Raising a lower bound with T1 and T2 operators, a few at a time: two empty orbitals and two lone pairs of Be₂ at 2.70 Å

Be₂, with its nuclei 2.70 Å apart along z. We keep 4 electrons in 4 delocalized RHF/cc-pVTZ orbitals, named by their main parts, and freeze the other 4. Filled in the mean field: 1 = s(Be2) + s(Be1), 2 = s(Be2) − s(Be1). Empty: 3 = p(Be2) − p(Be1), 4 = p(Be2) + p(Be1).

Let a_p and b_p remove an up and a down electron from orbital p, and E_pq = a_p†a_q + b_p†b_q. Then H = Σ h_pq E_pq + ½ Σ (pq|rs) (E_pq E_rs − δ_qr E_ps) is defined by these rounded integrals, with h_pq = h_qp and (pq|rs) = (qp|rs) = (rs|pq). Any others are set to zero. That can drop small repulsion integrals, apart from their mean field, which we add to h. With that and the rounding, this H is only a model of the active space. Energies are in millihartree.
h11 = −1124, h22 = −946, h33 = −909, h44 = −807, h13 = 100, h24 = 64
(11|11) = 306, (11|22) = 255, (11|33) = 274, (11|44) = 310, (22|22) = 252, (22|33) = 257, (22|44) = 266, (33|33) = 280, (33|44) = 290, (44|44) = 332
(12|12) = 70, (13|13) = 47, (14|14) = 40, (23|23) = 63, (24|24) = 34, (34|34) = 76
(11|13) = −48, (11|24) = −41, (22|24) = −6, (33|13) = −13, (33|24) = −6, (44|13) = −41, (44|24) = −36
(12|14) = −25, (12|23) = 52, (12|34) = 66, (13|24) = 35, (14|23) = 8, (14|34) = −23, (23|34) = 54

E₀ is the lowest energy of this finite-basis H for 4 electrons with total spin 0. ⟨H⟩ is linear in the moments γ_pq = ⟨E_pq⟩ and Γ(pq|rs) = ⟨E_pq E_rs⟩ − δ_qr γ_ps, the spin-free one- and two-electron reduced density matrices (RDMs). As H is real, we can take the state to be real, with γ_pq = γ_qp and Γ(pq|rs) = Γ(rs|pq) = Γ(qp|sr). Minimizing ⟨H⟩ over all values of the moments that meet a chosen set of necessary conditions is a semidefinite program, and gives a lower bound (the variational 2-RDM method, or bootstrap).

Our operators are the excitations E_pq, the triplet excitations M_pq = √6 b_p†a_q, the singlet pairs S_pq = b_q a_p + b_p a_q, the triplet pairs T_pq = √6 a_q a_p, the hole pairs S† and T†, and c_p = √2 a_p and c†. The square roots only clear fractions. Averaging a state over all directions of its spin leaves γ and Γ unchanged, so we always do so, for trial states too. Then γ and Γ determine the averages of our operators' products, through ⟨a_p†a_q⟩ = γ_pq/2, ⟨a_p†b_r†b_s a_q⟩ = [2Γ(pq|rs) + Γ(ps|rq)]/6 and ⟨a_p†a_r†a_s a_q⟩ = [Γ(pq|rs) − Γ(ps|rq)]/6, and the same with a and b exchanged.

The N-representability conditions that we impose are:
- Sum rules, two for the number of electrons and one for the total spin: Σ γ_pp = 4, Σ_r Γ(pq|rr) = 3γ_pq and Σ_r Γ(pr|rq) = 0.
- The square O†O has ⟨O†O⟩ ≥ 0 for every real combination O of the operators in a chosen basis, so that their moment matrix ⟨A†B⟩ is positive semidefinite. It has a block for each type of operator, and the constant 1 counts as type E. Complete blocks give the P (S, T), Q (S†, T†) and G (E, M) conditions.

For a cubic operator O, the three-body terms cancel in the anticommutator {O†, O} = O†O + OO†, which we take as its square. So ⟨{O†, O}⟩ ≥ 0 is one more condition on the same moments (Erdahl). Cubic operators in the basis get blocks of their own, with entries ⟨{A†, B}⟩. The blocks Ec and Ma hold the products E_pq c_r (spin 1/2) and M_pq a_r (spin 3/2), and if complete they give the T2 condition. Sc and Ta hold S_pq c_r (spin 1/2) and T_pq a_r (spin 3/2), and give T1. Not all are independent, as S_pq c_r + S_qr c_p + S_rp c_q = 0. As in the T2′ condition, block Ec can also take linear operators L′ and L″, through ⟨(O + L′)†(O + L′) + (O + L″)(O + L″)†⟩ ≥ 0.

This H is small enough to diagonalize, so we do that first. To make a trial state, we take the main kets of the exact lowest state, and optimize and round their amplitudes. This trial state, which we don't normalize, gives an upper bound. In its kets, pq creates the singlet pair a_p†b_q† + a_q†b_p†, and pp creates a_p†b_p†.
ψ = 500|11 22⟩ − 168|11 33⟩ − 37|22 44⟩ − 31|13 24⟩ − 25|22 33⟩ − 24|13 22⟩ + 20|12 34⟩ + 19|11 24⟩ + 17|33 44⟩ − 7|11 44⟩
Its energy is U ≈ −2739.932, and its correlation energy, counted from its first ket, is 38. The orbitals hold 1.95, 1.77, 0.23 and 0.04 electrons, each rounded separately. By the gap we mean U minus the lower bound, and by a gain or loss a rise or fall of the lower bound. We also use E₀ to judge our progress and decide when to stop.

We start with every linear and quadratic operator in the basis. The bound is then −2740.938.

At each step we look for single operators or small groups that would rule out the current minimizer, and shortlist them, mainly by cheap estimates that use ψ. We try each candidate by solving again, and keep the one that raises the bound most per operator. Those that we show or work through are picked afterwards: the winner, and a sample that favours large gains and violations. Choices are made before rounding, and ties or very near ties are broken arbitrarily. Gains, losses and computed bounds follow from the rounded gaps, so a very small gain or loss shows as zero. Moments, matrix entries, weights and other diagnostics are each rounded from unrounded values, so they can disagree in the last digits, or show as zero when small. Numbers are computed in floating point unless they are called proved. Proved bounds are rounded outwards, and the windows between them come from the printed numbers, as do percentages. By the minimizer we mean the optimal moments, taken near their analytic centre if they aren't unique.

If a square averages to −v at the minimizer, forcing it up to zero should raise the bound by about kv²/2, where k is its stiffness. A new operator often gains more than that, since it allows other squares too. One extra solve gives the stiffness of every square: 1/k = gᵀ(∇²Φ)⁻¹g, where g is the gradient of that average with respect to the independent moments, and Φ = −μ Σ log det is the interior-point solver's barrier, summed over the blocks and scalar inequalities, at the central path's point with μ = gap/200.

Step 1. The gap is 1.006. We try 22 candidates, and show 8.
(a) The minimizer has Γ(12|43) = −0.019 (−0.013 in ψ; coefficient 132 in ⟨H⟩, counting every term with this moment) and γ33 = 0.227 (0.232 in ψ). For A = M31a3 and B = M42a3,
⟨{A†, A}⟩ = 3γ33 − Γ(11|33) − 2Γ(13|31) − 3Γ(33|33) = 0.006
⟨{A†, B}⟩ = −2Γ(12|43) − Γ(13|42) = 0.023, ⟨{B†, B}⟩ = 3γ44 + Γ(22|33) − 2Γ(22|44) − Γ(23|32) − Γ(24|42) − 2Γ(33|44) − Γ(34|43) = 0.024
So O = A − 0.7B has ⟨{O†, O}⟩ = −0.014, against 0.011 in ψ.
Adding M31a3 and M42a3 would give the enlarged matrix the lowest eigenvalue −0.010, whose eigenvector's square has stiffness 3500, which suggests a gain of 0.18. They gain 0.119, though neither helps alone.
(b) The minimizer has Γ(44|44) = 0.020 (0.012 in ψ) and Γ(12|43) = −0.019 (−0.013 in ψ; coefficient 132 in ⟨H⟩). For A = M42a4, B = M31a4 and C = M31a2,
⟨{A†, A}⟩ = 3γ44 − Γ(22|44) − 2Γ(24|42) − 3Γ(44|44) = 0.006
⟨{A†, B}⟩ = −2Γ(12|43) − Γ(13|42) = 0.023, ⟨{B†, B}⟩ = 3γ33 − 2Γ(11|33) + Γ(11|44) − Γ(13|31) − Γ(14|41) − 2Γ(33|44) − Γ(34|43) = 0.019
⟨{A†, C}⟩ = Γ(13|44) + 2Γ(14|43) = −0.01, ⟨{B†, C}⟩ = Γ(11|24) − Γ(12|41) − Γ(23|34) − 2Γ(24|33) = 0.22, ⟨{C†, C}⟩ = 3γ33 + Γ(11|22) − 2Γ(11|33) − Γ(12|21) − Γ(13|31) − 2Γ(22|33) − Γ(23|32) = 5.20
So O = A − 0.9B + 0.04C has ⟨{O†, O}⟩ = −0.028, against 0.0038 in ψ.
Adding M31a2, M31a4 and M42a4 would give eigenvalue −0.015 and stiffness 5400, so we expect 0.61. They gain 0.511, though none of them helps alone.
(c) The minimizer has γ44 = 0.046 (0.042 in ψ) and Γ(11|44) = 0.027 (0.033 in ψ). For A = S44c1, B = S34c2 and C = S44c3,
⟨{A†, A}⟩ = 8 − 4γ11 − 8γ44 + 4Γ(11|44) + 4Γ(44|44) = 0.032
⟨{A†, B}⟩ = 2Γ(12|43) = −0.038, ⟨{B†, B}⟩ = 4 − 2γ22 − 2γ33 − 2γ44 + Γ(22|33) + Γ(22|44) + 2Γ(33|44) + 2Γ(34|43) = 0.052
⟨{A†, C}⟩ = −4γ13 + 4Γ(13|44) = 0.35, ⟨{B†, C}⟩ = 2γ24 + 2Γ(23|34) − 2Γ(24|44) = 0.17, ⟨{C†, C}⟩ = 8 − 4γ33 − 8γ44 + 4Γ(33|44) + 4Γ(44|44) = 6.94
So O = A + 0.7B − 0.07C has ⟨{O†, O}⟩ = −0.027, against 0.0094 in ψ.
Adding S34c2, S44c1 and S44c3 would give eigenvalue −0.017 and stiffness 2700, so we expect 0.39. They gain 0.290, though none of them helps alone.
Gains from other candidates: M21a3, M31a4 and M42a4 → 0.483; M31a3, M41a2 and M42a3 → 0.308; M31a4 and M42a4 → 0.246; S14c3, S33c2 and S34c1 → 0.393; S33c2, S33c4 and S34c1 → 0.336.
We keep M31a2, M31a4 and M42a4.

The dual solution is a certificate: it writes ⟨H⟩ as the bound plus nonnegative terms, such as weighted squares. A term's slack is its value in ψ, so the slacks add up to the gap and show where the bound, or ψ, falls short. In a tight certificate, an operator's square can therefore have a large weight only if the operator nearly annihilates ψ. A certificate's split into squares isn't unique, so squares that we quote in different places can come from different splits.

Step 2. The gap is 0.495. We try 23 candidates, and show 9.
Terms with most slack, taking at most one from each block: the square of E34 + 0.92 E23 + 0.45 E12 + 0.41 E21 + … with weight 70 has 0.12; the square of M42a4 − 0.97 M31a4 + 0.04 M31a2 with weight 28 has 0.10; the square of M14 + 0.26 M23 − 0.18 M32 − 0.15 M34 + … with weight 20 has 0.07.
(a) The minimizer has Γ(13|13) = −0.110 (−0.087 in ψ; coefficient 47 in ⟨H⟩) and Γ(11|44) = 0.0300 (0.0329 in ψ). For A = S11c4, B = S33c2 and C = S33c4,
⟨{A†, A}⟩ = 8 − 8γ11 − 4γ44 + 4Γ(11|11) + 4Γ(11|44) = 0.0369
⟨{A†, B}⟩ = 0, ⟨{B†, B}⟩ = 8 − 4γ22 − 8γ33 + 4Γ(22|33) + 4Γ(33|33) = 0.036
⟨{A†, C}⟩ = 4Γ(13|13) = −0.442, ⟨{B†, C}⟩ = −4γ24 + 4Γ(24|33) = −0.274, ⟨{C†, C}⟩ = 8 − 8γ33 − 4γ44 + 4Γ(33|33) + 4Γ(33|44) = 6.91
So O = A + 0.6B + 0.09C has ⟨{O†, O}⟩ = −0.0033, against 0.0043 in ψ.
Adding S11c4, S33c2 and S33c4 would give eigenvalue −0.0025 and stiffness 2400, so we expect 0.008. They gain 0.008, though none of them helps alone.
(b) The minimizer has Γ(44|44) = 0.015 (0.012 in ψ) and Γ(12|43) = −0.0158 (−0.0125 in ψ; coefficient 132 in ⟨H⟩). For A = M42a4, B = M31a4 and C = M32a3,
⟨{A†, A}⟩ = 3γ44 − Γ(22|44) − 2Γ(24|42) − 3Γ(44|44) = 0.01782
⟨{A†, B}⟩ = −2Γ(12|43) − Γ(13|42) = 0.01785, ⟨{B†, B}⟩ = 3γ33 − 2Γ(11|33) + Γ(11|44) − Γ(13|31) − Γ(14|41) − 2Γ(33|44) − Γ(34|43) = 0.0270
⟨{A†, C}⟩ = −Γ(33|44) − 2Γ(34|43) = −0.04189, ⟨{B†, C}⟩ = Γ(12|43) − Γ(13|42) = −0.0296, ⟨{C†, C}⟩ = 3γ33 − Γ(22|33) − 2Γ(23|32) − 3Γ(33|33) = 0.1093
So O = A − 0.3B + 0.3C has ⟨{O†, O}⟩ = −0.00043, against 0.00035 in ψ.
Adding M32a3 would give eigenvalue −0.00039 and stiffness 36000, so we expect 0.003. It gains 0.005.
Gains from other candidates: M12a3 → 0.015; M13a4 → 0.077; M31a3, M41a2 and M41a4 → 0.002; M32a3 and M41a3 → 0.195; M33a4 → 0.007; M41a3 → 0.127; S11c4, S22c4 and S33c2 → 0.003.
We keep M41a3, which takes two electrons from s(Be2) + s(Be1) and p(Be2) − p(Be1) and puts one into p(Be2) + p(Be1). To see why M42a4 and M41a3 go together, note that M42a4|12 34⟩ = M41a3|11 33⟩. These kets have amplitudes 20 and −168 in ψ, so they cancel in M42a4 + 0.12 M41a3. Its square averages to 0.0050 in ψ, against 0.017 for M42a4 alone. The new certificate has M41a3 in the square of M42a4 − 0.77 M31a4 + 0.07 M41a3 + 0.03 M31a2, with weight 45, and its cross terms with M41a3 supply 15 of the coefficient 76 of Γ(34|34) in ⟨H⟩.

Step 3. The gap is 0.368. We try 20 candidates, and show 8.
Slack in each block or other part of the certificate, leaving out any that rounds to zero: E 0.152, M 0.071, S 0.051, S† 0.087, Ma 0.007.
Terms with most slack: the square of E23 + 0.81 E34 + 0.54 E12 − 0.41 E14 + … with weight 58 has 0.10; the square of M14 + 0.3 M23 − 0.19 M32 − 0.16 M34 + … with weight 20 has 0.07; the square of S13† − 0.86 S11† + 0.46 S24† − 0.25 S22† + … with weight 36 has 0.038.
(a) The minimizer has Γ(13|13) = −0.115 (−0.087 in ψ; coefficient 47 in ⟨H⟩). For A = S33c2, B = S11c4 and C = S11c2,
⟨{A†, A}⟩ = 8 − 4γ22 − 8γ33 + 4Γ(22|33) + 4Γ(33|33) = 0.0353
⟨{A†, B}⟩ = 0, ⟨{B†, B}⟩ = 8 − 8γ11 − 4γ44 + 4Γ(11|11) + 4Γ(11|44) = 0.039
⟨{A†, C}⟩ = 4Γ(13|13) = −0.460, ⟨{B†, C}⟩ = −4γ24 + 4Γ(11|24) = 0.259, ⟨{C†, C}⟩ = 8 − 8γ11 − 4γ22 + 4Γ(11|11) + 4Γ(11|22) = 6.94
So O = A − 0.5B + 0.09C has ⟨{O†, O}⟩ = −0.0048, against 0.0058 in ψ.
Adding S11c2, S11c4 and S33c2 would give eigenvalue −0.0040 and stiffness 1400, so we expect 0.011. They gain 0.012, though none of them helps alone.
(b) The minimizer has Γ(13|42) = 0.017 (0.012 in ψ; coefficient 70 in ⟨H⟩) and γ33 = 0.228 (0.232 in ψ). For A = M11a2, B = M31a4, C = M41a3 and D = M31a2,
⟨{A†, A}⟩ = 3γ11 − 3Γ(11|11) − Γ(11|22) − 2Γ(12|21) = 0.0431
⟨{A†, B}⟩ = −Γ(12|43) − 2Γ(13|42) = −0.0169, ⟨{B†, B}⟩ = 3γ33 − 2Γ(11|33) + Γ(11|44) − Γ(13|31) − Γ(14|41) − 2Γ(33|44) − Γ(34|43) = 0.0265
⟨{A†, C}⟩ = −Γ(12|34) − 2Γ(14|32) = 0.116, ⟨{B†, C}⟩ = −3Γ(34|34) = −0.059, ⟨{C†, C}⟩ = 3γ44 + Γ(11|33) − 2Γ(11|44) − Γ(13|31) − Γ(14|41) − 2Γ(33|44) − Γ(34|43) = 0.60
⟨{A†, D}⟩ = 3γ13 − 3Γ(11|13) − Γ(12|23) − 2Γ(13|22) = 0.251, ⟨{B†, D}⟩ = Γ(11|24) − Γ(12|41) − Γ(23|34) − 2Γ(24|33) = 0.196, ⟨{C†, D}⟩ = −3Γ(23|43) = 0.07, ⟨{D†, D}⟩ = 3γ33 + Γ(11|22) − 2Γ(11|33) − Γ(12|21) − Γ(13|31) − 2Γ(22|33) − Γ(23|32) = 5.20
So O = A + 0.9B − 0.1C − 0.08D has ⟨{O†, O}⟩ = −0.0064, against 0.0014 in ψ.
Adding M11a2 would give eigenvalue −0.0042 and stiffness 11000, so we expect 0.10. It gains 0.068.
Gains from other candidates: M11a4 → 0.012; M12a3 → 0.008; M13a4 → 0.040; M13a4, M22a4 and M33a4 → 0.096; M32a3 → 0.068; S11c2, S23c1 and S33c2 → 0.002.
We keep M11a2, which takes two electrons from s(Be2) + s(Be1) and s(Be2) − s(Be1) and puts one into s(Be2) + s(Be1). Note that M11a2|13 24⟩ = M41a3|11 33⟩. These kets have amplitudes −31 and −168 in ψ, so they cancel in M11a2 − 0.18 M41a3. Its square averages to 0.024 in ψ, against 0.052 for M11a2 alone. The new certificate has M11a2 in the square of M31a4 − 0.96 M42a4 + 0.41 M11a2 − 0.12 M41a3 + …, with weight 18, and its cross terms with M11a2 supply 3.6 of the coefficient 16 of Γ(14|32) in ⟨H⟩.

Step 4. The gap is 0.300. We try 23 candidates, and show 8.
(a) For A = M22a4, B = M33a4 and C = M13a4,
⟨{A†, A}⟩ = 3γ22 − 3Γ(22|22) − Γ(22|44) − 2Γ(24|42) = 0.0160
⟨{A†, B}⟩ = −Γ(22|33) − 2Γ(23|32) = 0.0262, ⟨{B†, B}⟩ = 3γ33 − 3Γ(33|33) − Γ(33|44) − 2Γ(34|43) = 0.043
⟨{A†, C}⟩ = −2Γ(12|23) − Γ(13|22) = −0.012, ⟨{B†, C}⟩ = 3γ13 − 3Γ(13|33) − 2Γ(13|44) − Γ(14|43) = −0.25, ⟨{C†, C}⟩ = 3γ11 − 2Γ(11|33) − 2Γ(11|44) − Γ(13|31) − Γ(14|41) + Γ(33|44) − Γ(34|43) = 5.20
So O = A − 0.7B − 0.03C has ⟨{O†, O}⟩ = −0.0047, against 0.00016 in ψ.
Adding M13a4, M22a4 and M33a4 would give eigenvalue −0.0085 and stiffness 1300, so we expect 0.047. They gain 0.097, and separately they gain 0.006, 0.000 and 0.002.
(b) The minimizer has Γ(13|13) = −0.104 (−0.087 in ψ; coefficient 47 in ⟨H⟩) and Γ(33|44) = 0.0345 (0.0313 in ψ). For A = M31a4, B = M33a4, C = M21a3 and D = M13a4,
⟨{A†, A}⟩ = 3γ33 − 2Γ(11|33) + Γ(11|44) − Γ(13|31) − Γ(14|41) − 2Γ(33|44) − Γ(34|43) = 0.0264
⟨{A†, B}⟩ = −3Γ(13|33) + Γ(13|44) − Γ(14|43) = −0.0223, ⟨{B†, B}⟩ = 3γ33 − 3Γ(33|33) − Γ(33|44) − 2Γ(34|43) = 0.043
⟨{A†, C}⟩ = −3Γ(23|43) = 0.0704, ⟨{B†, C}⟩ = Γ(12|34) + 2Γ(14|32) = −0.119, ⟨{C†, C}⟩ = 3γ22 − 2Γ(11|22) + Γ(11|33) − Γ(12|21) − Γ(13|31) − 2Γ(22|33) − Γ(23|32) = 0.602
⟨{A†, D}⟩ = −3Γ(13|13) = 0.313, ⟨{B†, D}⟩ = 3γ13 − 3Γ(13|33) − 2Γ(13|44) − Γ(14|43) = −0.254, ⟨{C†, D}⟩ = 3Γ(12|14) = 0.025, ⟨{D†, D}⟩ = 3γ11 − 2Γ(11|33) − 2Γ(11|44) − Γ(13|31) − Γ(14|41) + Γ(33|44) − Γ(34|43) = 5.20
So O = A − 0.5B − 0.2C − 0.09D has ⟨{O†, O}⟩ = −0.0046, against 0.0028 in ψ.
Adding M13a4, M21a3 and M33a4 would give eigenvalue −0.0063 and stiffness 3900, so we expect 0.077. They gain 0.152, and separately they gain 0.006, 0.012 and 0.002.
Gains from other candidates: M11a3, M12a4 and M41a2 → 0.030; M11a4 and M21a3 → 0.078; M13a4 → 0.006; M21a3 → 0.012; M33a4 → 0.002; S12c4, S24c1 and S33c1 → 0.018.
We keep M13a4, M21a3 and M33a4. The new certificate has M13a4 in the square of M42a4 − 0.64 M11a2 + 0.45 M31a4 − 0.11 M13a4 + …, with weight 31, and its cross terms with M13a4 supply 11 of the coefficient 70 of Γ(13|24) in ⟨H⟩.

Step 5. The gap is 0.148. We try 9 candidates, and show 4.
Slack by part: E 0.028, M 0.059, S 0.006, S† 0.045, Ma 0.010.
add | lowest eigenvector of the enlarged matrix | eigenvalue −v | eigenvector's square in ψ | k | kv²/2 | gain
M11a3, M12a4, M41a2 | M11a3 + 0.1 M12a4 − 0.03 M41a2 | −0.00016 | 0.000044 | 18000 | <0.001 | 0.000
M11a4 | 0.6 M11a2 + 0.5 M11a4 − 0.4 M21a3 + 0.3 M33a4 + … | −0.0015 | 0.00003 | 22000 | 0.025 | 0.053
M12a3 | 0.7 M11a2 − 0.5 M12a3 − 0.4 M42a4 − 0.3 M31a4 + … | −0.00069 | 0.000038 | 27000 | 0.006 | 0.009
M22a4 | 0.6 M22a4 − 0.6 M11a2 + 0.3 M21a3 + 0.3 M31a4 + … | −0.0020 | 0.00004 | 5000 | 0.010 | 0.053
We keep M11a4, which takes two electrons from s(Be2) + s(Be1) and p(Be2) + p(Be1) and puts one into s(Be2) + s(Be1). Note that M11a4|13 24⟩ = M21a3|11 33⟩ and M11a4|12 34⟩ = −M21a3|11 33⟩. In ψ, |13 24⟩, |12 34⟩ and |11 33⟩ have amplitudes −31, 20 and −168, so they cancel in M11a4 − 0.3 M21a3. Its square averages to 0.045 in ψ, against 0.12 for M11a4 alone. The new certificate has M11a4 in the square of M11a2 + 0.6 M33a4 + 0.57 M11a4 − 0.4 M42a4 − 0.36 M21a3 + …, with weight 49, and its cross terms with M11a4 supply −33 of the coefficient −82 of Γ(11|24) in ⟨H⟩.

Step 6. The gap is 0.095. We try 9 candidates, and show 5.
Slack by part: E 0.009, M 0.051, S 0.002, S† 0.029, Ma 0.004.
Gains from some candidates: M12a3 → 0.001; M22a3, M23a4 and M43a4 → 0.000; M22a3, M32a4 and M43a4 → 0.000; S12c4, S22c1 and S24c1 → 0.000; S12c4, S24c1 and S33c1 → 0.000.
A larger group can help where its members can't. So when progress is slow, we may also add many of a block's operators at once, and repeatedly drop those that the certificate needs least. Of the groups along the way that are small enough for one step (never over 14) and keep over 15% of the gain that the pruning starts with, we take the one that gains most per operator. Blocks that are hardly violated or lack fewer than four operators are left out. A dash means that the operators added gain too little to be worth pruning, or that pruning left no such group. In block Ec the pruning starts from only 64 of the missing operators.
block | lowest eigenvalue if complete | missing operators | gain from all | group left by pruning | its gain | per operator
Ec | −0.0018 | 72 | 0.092 | – | – | –
Ma | −0.0022 | 15 | 0.080 | M12a3, M12a4, M21a2, M22a3, M23a4, M31a3, M32a4, M41a2, M42a3 | 0.070 | 0.0078
Sc | −0.0026 | 24 | 0.080 | S11c3, S12c4, S22c1, S23c4, S33c1, S44c1, S44c3 | 0.050 | 0.0071
We keep M12a3, M12a4, M21a2, M22a3, M23a4, M31a3, M32a4, M41a2 and M42a3.

With 18 operators added, the bound is −2739.957 and the gap is 0.025. We stop here, because little is left to gain in this way.

To judge what completing one block would gain, we can add up kv²/2 over the negative eigenvectors that it would have at the last minimizer:
block | lowest eigenvalue | Σ kv²/2 | gain
Ec | −0.0015 | 0.10 | 0.022
Ma | −0.00035 | 0.007 | 0.010
Sc | −0.00037 | 0.007 | 0.010
Ta | 0 | 0 | 0.000
Completing every cubic block would leave a gap of 0.003.

To see which of the first 5 choices still matter, we take each out of the final basis in turn:
operators | gain when added | loss if removed now
M31a2, M31a4, M42a4 | 0.511 | 0.139
M41a3 | 0.127 | 0.054
M11a2 | 0.068 | 0.075
M13a4, M21a3, M33a4 | 0.152 | 0.158
M11a4 | 0.053 | 0.014

The sum-of-squares certificate for the conditions that we chose, rounded to rational numbers and verified in exact arithmetic, proves E₀ ≥ −2739.957. These are some of its main squares:
weight | operator | slack
68 | S44 + 0.35 S33 + 0.14 S22 − 0.09 S24 + … | 0.003
38 | S11† + 0.57 S22† + 0.25 S33† − 0.12 S13† + … | 0.003
107 | M42a4 − 0.46 M11a2 − 0.33 M31a4 − 0.19 M33a4 + … | 0.0003
48 | M22a3 − 0.3 M12a4 − 0.2 M42a3 − 0.19 M32a4 + … | 0.001
33 | M11a2 + 0.43 M31a4 + 0.42 M11a4 − 0.36 M21a3 + … | 0.001
14 | M31a3 − 0.97 M42a3 − 0.83 M32a4 − 0.67 M21a2 + … | 0.0002
Since M31a4 takes an electron from the nearly empty p(Be2) + p(Be1), and its adjoint puts an electron into the nearly full s(Be2) + s(Be1), both nearly annihilate ψ, and its square averages to only 0.021 there.

With the trial state, we have proved −2739.957 ≤ E₀ ≤ −2739.931, a window of 0.026, or 0.068% of ψ's correlation energy. Our earlier diagonalization gave E₀ ≈ −2739.935, so the lower bound is off by 0.022 and the upper by 0.004.